The spin of six strongly repelling electrons on a seven-site cluster with 10 bonds

The seven sites have one orbital each, and the 10 bonds are 1–2–3–4–5, 6–7, 1–6, 1–7, 2–5, 3–6 and 3–7. The Hamiltonian is H = −t Σ hᵢⱼ + U Σ nᵢ↑nᵢ↓, where hᵢⱼ = Σσ (c†ᵢσ cⱼσ + h.c.) hops along a bond. Here t = 1, so energies are in units of t.

This finite Hubbard model holds six electrons, and E(S) is its lowest energy with total spin S. Which spin does the ground state have at large U, and from which U on can that be proved?

Each U that suffices for the proof is rounded up, as are bounds marked ≤. Ratios come from the printed numbers.

The one-electron levels are −3.0267, −1.4007, −0.4948, 0.3742, 1 (twice) and 2.5480. The fully polarized state fills the lowest six, for an energy of −2.5480 at any U. There is one hole, and the product of the matrix elements −t is negative around the loop through sites 1, 6 and 7, so Nagaoka's sign condition fails. Let T be the hopping, P project on states with no doubly occupied site, and Q = 1 − P. At U = ∞ only PTP is left.

S | multiplets in P | in Q | lowest of T | lowest of PTP
0 | 35 | 455 | −9.8444 | −2.74688
1 | 63 | 525 | −8.9754 | −2.77916
2 | 35 | 105 | −6.5747 | −2.82662
3 | 7 | 0 | −2.5480 | −2.54804

The quintet wins at U = ∞, and since that state feels no repulsion, its energy E* ≈ −2.82662 is an upper bound at every U. For another spin, let γ be the height of PTP above E*, and κ the depth of T below E*, so that Q(H − E*)Q ≥ U − κ. With B = QTP, the Schur complement shows that this spin lies above E* once U > κ + ‖B(PTP − E*)⁻¹B†‖, and more crudely once U > κ + ‖B‖²/γ. For S = 1 the crude value is about 6.1488 + 20.44/0.04746. Keeping all of QHQ gives the exact U at which the spin passes E*. Each value is rounded up and verified (0.2 s in all), and covers every larger U. S = 3 has no states in Q, and stays above E*.

S | κ | γ | ‖B‖² | U that suffices: crude | with the resolvent | with all of QHQ
0 | 7.0178 | 0.07974 | 24.07 | 309 | 215 | 207
1 | 6.1488 | 0.04746 | 20.44 | 437 | 298 | 291

So the ground state is a quintet for every U ≥ 291. The crude test asks for 1.50 times that, and the resolvent for 1.02 times. The quintet's own energy is lower at finite U, and an upper bound found at one U holds for all smaller U. Using it in place of E* extends the proof a step at a time.

from U | E(2) ≤ | first other spin to reach it | proved down to U
291 | −2.8629 | 1 | 166
166 | −2.8902 | 1 | 125
125 | −2.9109 | 1 | 106
106 | −2.9260 | 1 | 95.2
95.2 | −2.9372 | 1 | 88.8
88.8 | −2.9451 | 1 | 84.8
84.8 | −2.9507 | 1 | 82.2

Together these prove S = 2 for all U ≥ 82.2, and one more step would gain under 3%. Uncertified values of E(S) − E*, for the spins that depend on U, are:

U | S = 0 | S = 1 | S = 2
10 | −1.661 | −1.468 | −0.963
20 | −0.796 | −0.727 | −0.511
50 | −0.257 | −0.248 | −0.209
100 | −0.086 | −0.092 | −0.105
200 | −0.003 | −0.022 | −0.053
500 | 0.047 | 0.020 | −0.021
1000 | 0.063 | 0.034 | −0.011

Other electron numbers N < 7 go the same way. Near ties at U = ∞ are left undecided.

N | E* | other S | κ | γ | ‖B‖² | U with the resolvent | with all of QHQ
2 | −5.0022 (S = 0) | 1 | −0.5748 | 0.5748 | 0.00 | 0 | 0
3 | −5.6991 (S = 1/2) | 3/2 | −0.7769 | 0.7769 | 0.00 | 0 | 0
4 | −5.5117 (S = 0) | 1 | 2.4372 | 0.0850 | 14.81 | 123 | 118
4 | the same | 2 | −0.9637 | 0.9637 | 0.00 | 0 | 0
5 | −4.372 (S = 1/2 or 3/2, within 0.01) | – | – | – | – | – | –